Moment hierarchy for the spin-1/2 Heisenberg model on the maple-leaf lattice with the short diagonals of its hexagons, J = (1, 1, 1, 1)

Spins 1/2 sit on the infinite maple-leaf lattice with the short diagonals of its hexagons. Its 2D cell has six sites (A1 to A6), and A2(0,1) is A2 shifted by (0,1) cells. Each cell's 21 bonds form four symmetry classes:
class 1, J₁ = 1: A1–A2(0,1), A1–A5(−1,0), A2–A5(−1,−1), A3–A4(0,1), A3–A6(1,1), A4–A6(1,0) (making triangles)
class 2, J₂ = 1: A1–A4(−1,0), A2–A3(0,−1), A5–A6(1,1) (making dimers)
class 3, J₃ = 1: A1–A3, A1–A6, A2–A4, A2–A6, A3–A5, A4–A5 (making hexagons)
class 4, J₄ = 1: A1–A2, A1–A5, A2–A5, A3–A4, A3–A6, A4–A6 (short diagonals, making triangles)
H = Σ J Sᵢ·Sⱼ counts each bond once, with ħ = 1. Bound the ground-state energy per site, e.

Bounds and proved ranges are rounded outwards (lower ends down, upper ends up), and a tiny safety margin can shift even round values. Gaps and percentages come from the printed numbers.

Let c₁, c₂, c₃, c₄ be the means of ⟨S·S⟩ over each class. Then e = c₁ + 0.5 c₂ + c₃ + c₄. Adding angular momenta shows 3c₁ ≥ −3/4 on a triangle (A1, A2(0,1), A5(−1,0)), c₁ + c₂ + c₃ ≥ −3/4 on a triangle (A1, A3, A2(0,1)), 2c₃ + c₄ ≥ −3/4 on a triangle (A1, A2, A6) and 3c₄ ≥ −3/4 on a triangle (A1, A2, A5). Multiplying by 1/6, 0.5, 0.25 and 0.25 and summing gives e ≥ −0.8750.

Any state bounds e from above. These repeat a unit along the given cell vectors, perhaps with commuting or disjoint gates on top, so that interval arithmetic can evaluate them on the infinite lattice.
optimized unit | repeated by | e ≤
24 unentangled spins | (2,0) (0,2) | −0.3986
24 spins with 84 commuting gates exp(−iθSᶻSᶻ), one a bond, in local axes | (2,0) (0,2) | −0.5159
one 16-site and one 8-site cluster | (2,0) (0,2) | −0.5151
one 16-site and one 8-site cluster joined by six 4-site gates | (2,0) (0,2) | −0.5448

The matrix ⟨P†Q⟩ over any list of operators is positive semidefinite in every state. A ground state averaged over symmetries keeps its energy, so entries can be equated under translations and 6 point operations, and many vanish or coincide by spin symmetries and time reversal. Optimizing over the remaining entries, or moments, is a semidefinite program, whose dual certificate is verified in interval arithmetic. The list is centred on A1, with 1 included, and reach is the sum of an operator's sites' distances from the centre, in bonds. For example, with A1, A2(0,1), A4(−1,0) as sites 0 to 2, the matrix's real part, summed over components, includes
P \ Q | S₀ | S₁ | S₂ | iS₀×S₁ | iS₀×S₂
S₀ | 3/4 | c₁ | c₂ | −c₁ | −c₂
S₁ | c₁ | 3/4 | ⟨S₁·S₂⟩ | c₁ | 0
S₂ | c₂ | ⟨S₁·S₂⟩ | 3/4 | 0 | c₂
iS₀×S₁ | −c₁ | c₁ | 0 | 3/8 − (1/2)c₁ | (1/2)⟨S₁·S₂⟩
iS₀×S₂ | −c₂ | 0 | c₂ | (1/2)⟨S₁·S₂⟩ | 3/8 − (1/2)c₂

rung | operators added (how many) | moments | e ≥ | relative gap to −0.5448 | uncertified c₁, c₂, c₃, c₄ | seconds
1 | Sᵢ to reach 1 (8) | 13 | −1.1961 | 120% | −0.32, −0.28, −0.37, −0.37 | <0.1
2 | Sᵢ to reach 2 (24) | 49 | −1.1961 | 120% | −0.32, −0.28, −0.37, −0.37 | <0.1
3 | Sᵢ·Sⱼ on bonds to reach 3 (41) | 271 | −0.8751 | 61% | −0.25, −0.25, −0.25, −0.25 | <0.1
4 | Sᵢ×Sⱼ on bonds to reach 2 (15) | 344 | −0.6988 | 28% | −0.20, −0.21, −0.17, −0.22 | <0.1
5 | rank-2 SᵢSⱼ on bonds to reach 2 (15) | 344 | −0.6988 | 28% | −0.20, −0.21, −0.17, −0.22 | 0.1
6 | products of spins two steps apart to reach 2 (87) | 1185 | −0.6830 | 25% | −0.20, −0.22, −0.15, −0.22 | 1
7 | three-spin products to reach 2 (84) | 1185 | −0.6745 | 24% | −0.19, −0.21, −0.17, −0.21 | 1
8 | Sᵢ to reach 3 (51); Sᵢ·Sⱼ on bonds to reach 4 (60); Sᵢ×Sⱼ on bonds to reach 4 (60); rank-2 SᵢSⱼ on bonds to reach 4 (60) | 3805 | −0.6561 | 20% | −0.19, −0.20, −0.16, −0.21 | 18
Rank 2 is the symmetric traceless part of the tensor product, and pairs two steps apart get all three products. Three-spin products live on connected triples, as Sᵢ(Sⱼ·Sₖ) and Sᵢ·(Sⱼ×Sₖ). The levels of a six-arm star require 2c₁ + 2c₃ + 2c₄ ≥ −2, but rungs 1 and 2 have −2.12 and −2.12. Rung 3 has −1.50.

Starting from rung 7's −0.6745, each group of operators is either dropped or extended by one shell, and the extensions' gains were used to choose rung 8:
operators | e ≥ if dropped | next reach (how many) | moments | e ≥ if extended
Sᵢ | −0.6753 | 3 (51) | 2359 | −0.6626
Sᵢ·Sⱼ on bonds | −0.6801 | 4 (60) | 1543 | −0.6727
Sᵢ×Sⱼ on bonds | −0.6749 | 3 (41) | 1894 | −0.6612
rank-2 SᵢSⱼ on bonds | −0.6745 | 3 (41) | 1894 | −0.6745
products of spins two steps apart | −0.6852 | 3 (201) | 3019 | −0.6665
three-spin products | −0.6830 | not run | – | –
Dropping products of spins two steps apart costs most, 0.0107 or 8.2% of that rung's gap. Of the extensions that were run, that of Sᵢ×Sⱼ on bonds gains most, 0.0133 or 10% of that rung's gap. Adding Sᵢ×Sⱼ on bonds gained 0.1763 at first, but only 0.0004 of that is lost by dropping them now.

Rung 8 raises the −0.8750 worked out above to −0.6561, with a separate certificate that isn't printed. So −0.6561 ≤ e ≤ −0.5448, which is 0.1462 to 0.2575 below the unentangled state's −0.3986. Diagonalizing 18 sites with periods (1,2) (1,−1) gives an uncertified −0.5799. Minimizing and maximizing a mean under rung 7 and e ≤ −0.5448 bounds it too.
symmetry-averaged mean | rung 8, uncertified | best trial state | proved range
c₁ | −0.188 | −0.133 | −0.251 to 0.064
c₂ | −0.201 | −0.108 | −0.627 to 0.170
c₃ | −0.161 | −0.182 | not run
c₄ | −0.206 | −0.175 | −0.251 to 0.021
S·S on A1–A4(0,1) (2 steps) | 0.080 | not run | −0.343 to 0.244
S·S on A1–A6(0,1) (2 steps) | 0.084 | not run | −0.225 to 0.239
S·S on A1–A1(1,1) (3 steps) | −0.148 | not run | ≥ −0.579
S·S on A1–A4(−1,1) (3 steps) | −0.128 | not run | not run
S·S on A1–A4(−2,−1) (4 steps) | 0.134 | not run | not run

At other values of J₄, rung 7 and a state with commuting gates, its repeating unit and angles chosen afresh for each row, give these bounds, beside the rung's uncertified means:
J₄ | e ≥ | e ≤ | relative gap | c₁ | c₂ | c₃ | c₄ | S·S on A1–A4(0,1)
0.25 | −0.5606 | −0.4220 | 33% | −0.21 | −0.14 | −0.28 | −0.01 | 0.14
0.5 | −0.5818 | −0.4443 | 31% | −0.21 | −0.20 | −0.20 | −0.14 | 0.11
0.75 | −0.6238 | −0.4754 | 31% | −0.20 | −0.21 | −0.18 | −0.19 | 0.10
1.25 | −0.7293 | −0.5590 | 30% | −0.19 | −0.20 | −0.16 | −0.22 | 0.10
1.5 | −0.7861 | −0.6058 | 30% | −0.18 | −0.20 | −0.16 | −0.23 | 0.10
2 | −0.9030 | −0.7050 | 28% | −0.18 | −0.19 | −0.16 | −0.24 | 0.10